The best shape of cluster for the attractive Hubbard model on the square lattice of coupled ladders at n = 1/4

Spin-½ electrons move on an infinite two-dimensional lattice with sites A and B in each cell. Each cell's bonds, with the far end's cell offset in brackets, are of three types:
  α (in ladders): A–B, with t = 1
  β (in ladders): A–A(0,1), B–B(0,1), with t = 1
  γ (between ladders): B–A(1,0), with t = 0.7
Each site has four bonds.

  H = −Σ_bonds t T_ij + Σ_sites U d_i,

with T_ij = Σ_σ (c†_iσ c_jσ + h.c.), n_i = n_i↑ + n_i↓ and d_i = n_i↑ n_i↓. Here U = −3. There are n = 1/4 electrons per site, or 1/2 per cell, and e is the ground-state energy per site.

Which of these clusters of seven sites gives the highest lower bound on e? Sites are named by position, so B10 is site B of cell (1,0).
  (a) B00 B01 A10 B10 A20 B20 A30
  (b) A02 B02 B10 B11 A12 B12 A22
  (c) A01 B01 A02 A10 A11 B11 A12
  (d) A01 B01 B10 A11 B11 A20 A21
  (e) A00 B00 B01 A10 A11 A12 A13
  (f) B01 A10 B10 A11 B11 A12 A21
  (g) A00 B00 A01 B01 B02 A10 A11
  (h) A00 B00 A01 B01 A02 B02 A10
  (i) A00 B00 A01 B01 A02 B02 A11

Bounds are rounded outwards (lower ones down, upper ones up), and a tiny safety margin can shift even round values. Gaps come from the printed numbers.

Averaging a ground state over the lattice's symmetries keeps its energy and gives equivalent terms equal means. All sites are equivalent. So if a cluster operator h has the same total coefficient, for each type of term, as one cell of H − μ Σ n_i, then 2e − 0.5μ = ⟨h⟩, which is at least the lowest level λ of h over all sectors of particle number and Sᶻ. Each bound has its own best μ, and a cluster's means refer to a mixture of the lowest states of h with the right density. A cell has one α bond, two β bonds and one γ bond, so with the sites numbered as listed, equal weights are:
cluster | bonds | shape | weight of a bond (α, β, γ) | of a site
(a) | α 34 56, β 12, γ 13 45 67 | path | 1/2, 2, 1/3 | 2/7
(b) | α 12 56, β 34 46, γ 25 67 | tree | 1/2, 1, 1/2 | 2/7
(c) | α 12 56, β 13 45 57, γ 25 | tree | 1/2, 2/3, 1 | 2/7
(d) | α 12 45, β 35 67, γ 24 36 57 | 4-ring, three dangling sites | 1/2, 1, 1/3 | 2/7
(e) | α 12, β 23 45 56 67, γ 24 35 | 4-ring, three dangling sites | 1, 1/2, 1/2 | 2/7
(f) | α 23 45, β 24 35 46, γ 14 57 | 4-ring, three dangling sites | 1/2, 2/3, 1/2 | 2/7
(g) | α 12 34, β 13 24 45 67, γ 26 47 | two 4-rings, one dangling site | 1/2, 1/2, 1/2 | 2/7
(h) | α 12 34 56, β 13 24 35 46, γ 27 | two 4-rings, one dangling site | 1/3, 1/2, 1 | 2/7
(i) | α 12 34 56, β 13 24 35 46, γ 47 | two 4-rings, one dangling site | 1/3, 1/2, 1 | 2/7

Upper bounds come from trial states. Uncorrelated sites, filled at random so as to minimize just the on-site terms, have energy −0.375. A BCS state (on-site pair amplitudes up to 0.13) gives e ≤ −0.8144. Separate strips holding 7/8 of the bonds, in matrix-product states of bond dimension 120, give e ≤ −0.8064. A gap is the distance from a lower bound to −0.8144, relative to the energy −0.375 + 0.8144 = 0.4394 gained over the uncorrelated sites.

Each bound is at its best μ. N lists the particle numbers in one optimal mixture, with uncertified probabilities.
cluster | equal weights | optimized weights | gap | N | seconds
(a) | −1.9577 | −1.0463 | 53% | 0 (0.086), 1 (0.077), 2 (0.837) | 1
(b) | −1.4457 | −1.0096 | 44% | 0 (0.107), 1 (0.036), 2 (0.857) | 1
(c) | −1.2834 | −1.0062 | 44% | 0 (0.114), 1 (0.022), 2 (0.864) | 0.9
(d) | −1.2523 | −1.0162 | 46% | 0 (0.103), 1 (0.044), 2 (0.853) | 1
(e) | −1.2197 | −1.0108 | 45% | 0 (0.116), 1 (0.018), 2 (0.866) | 1
(f) | −1.2622 | −1.0025 | 43% | 0 (0.125), 2 (0.875) | 1
(g) | −1.1216 | −1.0022 | 43% | 0 (0.125), 2 (0.875) | 1
(h) | −1.0782 | −1.0040 | 43% | 0 (0.123), 2 (0.873), others (0.004) | 1
(i) | −1.1369 | −1.0023 | 43% | 0 (0.125), 2 (0.875) | 0.9

Cluster (g) is best after optimization, while with equal weights (h) is best. Reweighting helps (a) most, by 0.9114.

The weights of (a), at μ = −4.19, round to
  h = −0.79 T_34 − 0.21 T_56 − 2 T_12 − 0.45 T_13 − 0.22 T_45 − 0.03 T_67 − 2.37 d_1 − 0.67 d_2 − 1.45 d_3 − 0.97 d_4 − 0.44 d_5 − 0.12 d_6 + 0.02 d_7 + 3.05 n_1 + 2 n_2 + 1.48 n_3 + 1.13 n_4 + 0.48 n_5 + 0.23 n_6 + 0.01 n_7.
With 0, 1, 2, … electrons the lowest levels are about 0.000, 0.002, 0.002, 0.008, 0.029, 0.09, 0.13, 0.43, 0.51, 1.00, 1.31, 2.91, 3.85, 7.70, 10.76. The proved minimum gives e ≥ [−0.0001 − 4.19 × 0.5]/2 ≥ −1.0476. A separate certificate, not shown, has less rounded coefficients, and its own minimum over all particle numbers gives −1.0463.

For (g), at μ = −4.01, h is the sum over rows of the coefficient times the average of the operators.
operators | equal share | mean at equal shares (uncertified) | optimized coefficient, rounded
T_ij on α bonds, total −1:
  T_12 | 1/2 | 0.57 | −0.32
  T_34 | 1/2 | 0.78 | −0.68
T_ij on β bonds, total −2:
  T_13 | 1/4 | 0.46 | −0.22
  T_24 | 1/4 | 0.95 | −1.07
  T_45 | 1/4 | 0.45 | −0.66
  T_67 | 1/4 | 0.18 | −0.05
T_ij on γ bonds, total −0.7:
  T_26 | 1/2 | 0.35 | −0.21
  T_47 | 1/2 | 0.49 | −0.49
d_i, total −6:
  d_1 | 1/7 | 0.03 | −0.34
  d_2 | 1/7 | 0.07 | −1.37
  d_3 | 1/7 | 0.04 | −0.69
  d_4 | 1/7 | 0.14 | −2.77
  d_5 | 1/7 | 0.01 | −0.41
  d_6 | 1/7 | 0.01 | −0.06
  d_7 | 1/7 | 0.01 | −0.36
n_i, total 8.02:
  n_1 | 1/7 | 0.21 | 0.54
  n_2 | 1/7 | 0.39 | 1.78
  n_3 | 1/7 | 0.26 | 0.95
  n_4 | 1/7 | 0.61 | 3.36
  n_5 | 1/7 | 0.09 | 0.66
  n_6 | 1/7 | 0.08 | 0.2
  n_7 | 1/7 | 0.10 | 0.53
The levels are about 0.000, 0.06, 0.001, 0.20, 0.35, 0.72, 0.93, 1.40, 1.66, 2.42, 2.87, 4.07, 4.69, 8.03, 10.04. The proved minimum gives e ≥ [−0.0001 − 4.01 × 0.5]/2 ≥ −1.0026. A separate certificate with less rounded coefficients gives −1.0022. Equal weights let ⟨T_24⟩ exceed ⟨T_67⟩ by 0.77, and the optimum brings both to about 0.49.

The gap 0.1878 of (g) splits among the terms of H by the difference of their uncertified means:
term | coefficient per site | mean in the bound | in the best trial state | part of the gap
T_ij on α bonds | −0.5 | 0.4826 | 0.4248 | 0.0289
T_ij on β bonds | −1 | 0.4852 | 0.3987 | 0.0865
T_ij on γ bonds | −0.35 | 0.4809 | 0.3125 | 0.0589
d_i | −3 | 0.0358 | 0.0313 | 0.0135

Two shapes can share H, each adding its own λ. Pairing (g) with (i) gives −1.0021, and pairing it with (a), (b), (c), (d), (e), (f) or (h) gains nothing at this precision.

Result: −1.0021 ≤ e ≤ −0.8144, a gap of 43%. The lower bound comes from pairing (g) with (i), by a separate certificate that is not shown.

With U set to zero, the optimized bounds become (a) −0.9251, (b) −0.9251, (c) −0.9251, (d) −0.9251, (e) −0.9251, (f) −0.9251, (g) −0.9251, (h) −0.9251 and (i) −0.9251, so now (a), (b), (c), (d), (e), (f), (g), (h) and (i) tie for best.